A local average in the two-species Widom–Rowlinson gas on the edge-decorated diamond lattice

The infinite edge-decorated diamond lattice has sites A to F in each cell (x,y,z). The bonds are A–B, A–F(0,0,−1), B–C, B–D, B–E(−1,0,0), C–F(0,−1,0), D–F, E–F and their translates, where a bare letter means cell 0. Each site is empty (0, with n = 0) or holds a particle a or b (n = 1). cᵢⱼ is 1 for two particles of different species and otherwise 0. The Boltzmann weight has a factor (1 − cᵢⱼ) for each bond and (2/3)^nᵢ for each site. Bound ⟨nᵢ⟩ on site D, averaged over the lattice's symmetries, in any periodic Gibbs state.

Bounds are rounded outwards (lower ones down, upper ones up), and the gaps between them come from the printed numbers.

Averaging over lattice symmetries and permuting the species keeps a state Gibbs. In a Gibbs state any finite set of free sites has Boltzmann probabilities given its boundary (the Dobrushin–Lanford–Ruelle equations), but the boundary's distribution is unknown. So any quantity's average lies between its least and greatest conditional mean, and terms that average to zero by symmetry may be added to it first. The tables give these conditional means, with one boundary state for each distinct row of means, and in each ⟨X⟩ is the wanted average. Boundary states that break an exclusion, or leave the free sites no allowed state, cannot occur and are left out.

Let site 0 = A be free, with the boundary 1 = B, 2 = F(0,0,−1). Take X = n₀.
boundary | odds 0:a:b | X
00 | 3:2:2 | 4/7
0a | 3:2:0 | 2/5
ab | 1:0:0 | 0
X is least at ab, so ⟨X⟩ ≥ 0. X is greatest at 00, so ⟨X⟩ ≤ 4/7.

Let sites 0 = A and 1 = B be free, with the boundary 2 = F(0,0,−1), 3 = C, 4 = D, 5 = E(−1,0,0). Take X = n₀, Y = n₁, V = n₂ and W = (n₃ + n₄ + n₅)/3. By symmetry ⟨Y⟩ = ⟨V⟩ and ⟨X⟩ = ⟨W⟩.
boundary | odds 00:0a:0b:a0:aa:b0:bb | X | Y | V | W | X − (5/29)(Y − V) + (1/232)(X − W) | X − (1/5)(Y − V) + (3/10)(X − W)
0000 | 9:6:6:6:4:6:4 | 20/41 | 20/41 | 0 | 0 | 0.406 | 0.537
000a | 9:6:0:6:4:6:0 | 16/31 | 10/31 | 0 | 1/3 | 0.461 | 0.506
00aa | 9:6:0:6:4:6:0 | 16/31 | 10/31 | 0 | 2/3 | 0.460 | 0.406
00ab | 3:0:0:2:0:2:0 | 4/7 | 0 | 0 | 2/3 | 0.571 | 19/35
0aaa | 9:6:0:6:4:6:0 | 16/31 | 10/31 | 0 | 1 | 0.458 | 0.306
0aab | 3:0:0:2:0:2:0 | 4/7 | 0 | 0 | 1 | 0.570 | 0.443
a000 | 9:6:6:6:4:0:0 | 10/31 | 16/31 | 1 | 0 | 0.407 | 0.516
a00a | 9:6:0:6:4:0:0 | 2/5 | 2/5 | 1 | 1/3 | 0.504 | 0.540
a00b | 3:0:2:2:0:0:0 | 2/7 | 2/7 | 1 | 1/3 | 0.409 | 0.414
a0aa | 9:6:0:6:4:0:0 | 2/5 | 2/5 | 1 | 2/3 | 0.502 | 0.440
a0ab | 3:0:0:2:0:0:0 | 2/5 | 0 | 1 | 2/3 | 0.571 | 0.520
a0bb | 3:0:2:2:0:0:0 | 2/7 | 2/7 | 1 | 2/3 | 0.407 | 0.314
aaaa | 9:6:0:6:4:0:0 | 2/5 | 2/5 | 1 | 1 | 0.501 | 0.340
aaab | 3:0:0:2:0:0:0 | 2/5 | 0 | 1 | 1 | 0.570 | 0.420
abbb | 3:0:2:2:0:0:0 | 2/7 | 2/7 | 1 | 1 | 659/1624 | 0.214
X − (5/29)(Y − V) + (1/232)(X − W) is least at abbb, so ⟨X⟩ ≥ 659/1624. X − (1/5)(Y − V) + (3/10)(X − W) is greatest at 00ab, so ⟨X⟩ ≤ 19/35.

Let sites 0 = A, 1 = B and 2 = C be free, with the boundary 3 = F(0,0,−1), 4 = D, 5 = E(−1,0,0), 6 = F(0,−1,0). Take X = (n₀ + n₂)/2, Y = n₁, V = (n₃ + n₆)/2 and W = (n₄ + n₅)/2. By symmetry ⟨Y⟩ = ⟨V⟩ and ⟨X⟩ = ⟨W⟩.
boundary | X | Y | V | W | X − (4/19)(Y − V) + (1/17)(X − W) | X − (7/37)(Y − V) + (8/51)(X − W)
0000 | 124/247 | 100/247 | 0 | 0 | 0.4463 | 0.504
000a | 77/185 | 16/37 | 1/2 | 0 | 0.455 | 0.494
00a0 | 104/197 | 50/197 | 0 | 1/2 | 0.476 | 0.484
00aa | 71/155 | 10/31 | 1/2 | 1/2 | 0.493 | 0.485
00ab | 19/45 | 2/9 | 1/2 | 1/2 | 0.476 | 0.463
0aa0 | 104/197 | 50/197 | 0 | 1 | 0.447 | 0.406
0aaa | 71/155 | 10/31 | 1/2 | 1 | 0.464 | 0.407
0aab | 19/45 | 2/9 | 1/2 | 1 | 0.447 | 0.384
0ab0 | 4/7 | 0 | 0 | 1 | 0.546 | 60/119
0aba | 17/35 | 0 | 1/2 | 1 | 0.561 | 0.500
a00a | 50/143 | 68/143 | 1 | 0 | 0.481 | 0.504
a00b | 14/45 | 4/9 | 1 | 0 | 0.4464 | 0.465
a0aa | 2/5 | 2/5 | 1 | 1/2 | 0.520 | 0.498
a0ab | 12/35 | 2/7 | 1 | 1/2 | 0.484 | 0.453
a0ba | 10/31 | 6/31 | 1 | 1/2 | 0.482 | 0.447
aaaa | 2/5 | 2/5 | 1 | 1 | 0.491 | 0.419
aaab | 12/35 | 2/7 | 1 | 1 | 0.455 | 0.375
aaba | 2/5 | 0 | 1 | 1 | 0.575 | 0.495
abba | 10/31 | 6/31 | 1 | 1 | 0.453 | 0.369
X − (4/19)(Y − V) + (1/17)(X − W) is least at 0000, so ⟨X⟩ ≥ 0.4463. X − (7/37)(Y − V) + (8/51)(X − W) is greatest at 0ab0, so ⟨X⟩ ≤ 60/119.

Using every such identity gives a linear program for the boundary states' probabilities. Each row below adds one set of free sites, which replaces any that it contains. Gaps are relative to |⟨nᵢ⟩|, which is 0.476 at the last row's midpoint.
region added | unknowns | ⟨nᵢ⟩ ≥ | ⟨nᵢ⟩ ≤ | gap | time
each single site | 13 | 0.363 | 0.572 | 44% | 0.02 s
A, B | 16 | 0.471 | 0.484 | 2.7% | 0.01 s
A, B, C | 20 | 0.4740 | 0.4816 | 1.6% | 0.01 s
F(0,0,−1), A, B | 72 | 0.4740 | 0.4816 | 1.6% | 0.04 s
A, B, C, D | 68 | 0.4742 | 0.4816 | 1.6% | 0.04 s
E(−1,0,0), A, B, C, D | 61 | 0.4742 | 0.4816 | 1.6% | 0.04 s
E(−1,0,0), F(−1,0,0), A, B, C, D | 85 | 0.4755 | 0.4768 | 0.27% | 0.3 s
D(0,0,−1), F(0,0,−1), A(0,1,−1), B(0,1,−1), C(0,1,−1), D(0,1,−1), A | 201 | 0.47577 | 0.47650 | 0.15% | 2 s

In row 6, the range is [0.4048, 0.5715] from one region and its own symmetries alone, [0.4742, 0.4816] with identities between single sites and the same with those between pairs. With the weight (2/3)^(nᵢ) changed to w^(nᵢ), row 6 gives [0.3332, 0.3358] at w = 1/3, [0.4140, 0.4191] at w = 1/2, [0.5125, 0.5215] at w = 4/5 and [0.5313, 0.5411] at w = 7/8.